Three different atoms in a one-dimensional trap

Atoms A, B and C of masses 1, 4 and 6 move on a continuous line, each in a harmonic trap with ħ = ω = 1. Pairs repel by gδ(x − x′), with g(AB) = 2, g(AC) = 2 and g(BC) = 2. E is the lowest level of odd parity of the internal motion, without the centre of mass's ½.

Bounds are rounded outwards (lower ones down, upper ones up). Gaps come from the printed numbers.

In mass-scaled coordinates this is a plane oscillator, where a pair of reduced mass μ makes a δ line of strength γ = g√μ: 2√(4/5) = 1.7889 for AB, 2√(6/7) = 1.8516 for AC and 2√(12/5) = 3.0984 for BC. Each ordering fills a wedge of angle φ, with cos²φ = (4/5) × (6/7)/1² = 24/35 (34.10°) for BAC, cos²φ = (4/5) × (12/5)/4² = 3/25 (69.73°) for ABC and cos²φ = (6/7) × (12/5)/6² = 2/35 (76.17°) for ACB. Free levels are 2, 2, 4, 4, 4, 4, 6, 6, …, and hard cores on all three pairs give 1 + 180°/76.17° in ACB, so 2 ≤ E ≤ 3.364.

In the free states with (1, 0) and (0, 1) quanta along and across AB, √π V = 1.7889 × [[1, 0], [0, 0]] + 1.8516 × [[24/35, 0.4642], [0.4642, 11/35]] + 3.0984 × [[3/25, −0.3250], [−0.3250, 22/25]] ≈ [[3.430, −0.147], [−0.147, 3.309]], with eigenvalues 3.211 and 3.528, so first order estimates 2 + 3.211/√π = 3.812, beyond even the hard-core value.

Weinstein weakens each line by letting it act on only n Hermite modes. With G their free resolvent, each negative eigenvalue of 1/γ + G(ε) is a level lifted above ε. Take ε = 2.84 and the mode x exp(−x²/2), which leaves 1.34 for the motion across. On one line G = Γ(−0.42)/2Γ(0.08) = −0.1525. Between lines whose directions differ by θ, √π G = Σⱼ C(2j, j) 4⁻ʲ cos²ʲ⁻¹θ (cos²θ − 2j sin²θ)/(2j + 2 − ε):
AB and AC, θ = 34.10°: √(24/35) × [−1/0.84 + (1/35)/1.16 − (36/245)/3.16 − (216/1225)/5.16 − 0.161/7.16 + …], so the whole series gives G = −0.6125
AB and BC, θ = 69.73°: √(3/25) × [−1/0.84 − (41/50)/1.16 − (153/1000)/3.16 − 0.0232/5.16 − 0.00327/7.16 + …], so G = −0.3813
AC and BC, θ = 180° − 76.17°: −√(2/35) × [−1/0.84 − (32/35)/1.16 − (39/490)/3.16 − (1/175)/5.16 − 0.000382/7.16 + …], so G = 0.2704.
On AB, AC and BC, 1/γ + G = [[0.5590 − 0.1525, −0.6125, −0.3813], [−0.6125, 0.5401 − 0.1525, 0.2704], [−0.3813, 0.2704, 0.3227 − 0.1525]], with eigenvalues −0.239, −0.011 and 1.21. Of two free levels under 2.84, none can stay, so E ≥ 2.84. At 2.89, [[0.457, −0.581, −0.375], [−0.581, 0.438, 0.266], [−0.375, 0.266, 0.221]] lifts one of two, too few.

Rayleigh–Ritz with polynomials in each wedge's polar coordinates gives upper bounds. Gaps are relative to the shift from 2, about 0.856.
n | trial functions | lower | upper | gap | time
1 | 6 | 2.84 | 3.08 | 28% | 70 ms
2 | 18 | 2.8555 | 2.8593 | 0.44% | 80 ms
4 | 60 | 2.85615 | 2.85628 | 0.015% | 0.099 s
8 | 126 | 2.856250 | 2.856269 | 0.0022% | 0.15 s
16 | 270 | 2.8562651 | 2.8562682 | 0.00036% | 0.43 s
32 | 432 | 2.85626759 | 2.85626819 | 7.0×10⁻⁵% | 1.3 s
So 2.85626759 ≤ E ≤ 2.85626819. Eight modes give 2.443 without AB (whose trial ⟨V⟩ is 0.002), 2.373 without AC (whose trial ⟨V⟩ is 0.128) and 2.098 without BC (whose trial ⟨V⟩ is 0.227).

The same methods enclose the other low levels of this symmetry.
level | free | bounds (lower at n = 8) | all cores hard
second | 2 | [3.031730, 3.031762] | 1 + 180°/69.73° ≈ 3.581 in ABC
third | 4 | [4.569262, 4.569275] | 3 + 180°/76.17° ≈ 5.363 in ACB
fourth | 4 | [4.787358, 4.787419] | 3 + 180°/69.73° ≈ 5.581 in ABC
fifth | 4 | [4.98798, 4.98809] | 1 + 360°/76.17° ≈ 5.726 in ACB
sixth | 4 | [5.082940, 5.082942] | 1 + 360°/69.73° ≈ 6.163 in ABC

Scaling all couplings:
g(AB), g(AC), g(BC) | lower at n = 16 | upper
0.2, 0.2, 0.2 | 2.1666195 | 2.1666197
1, 1, 1 | 2.5976702 | 2.5976713
4, 4, 4 | 3.0721065 | 3.0721125
20, 20, 20 | 3.3022110 | 3.3022207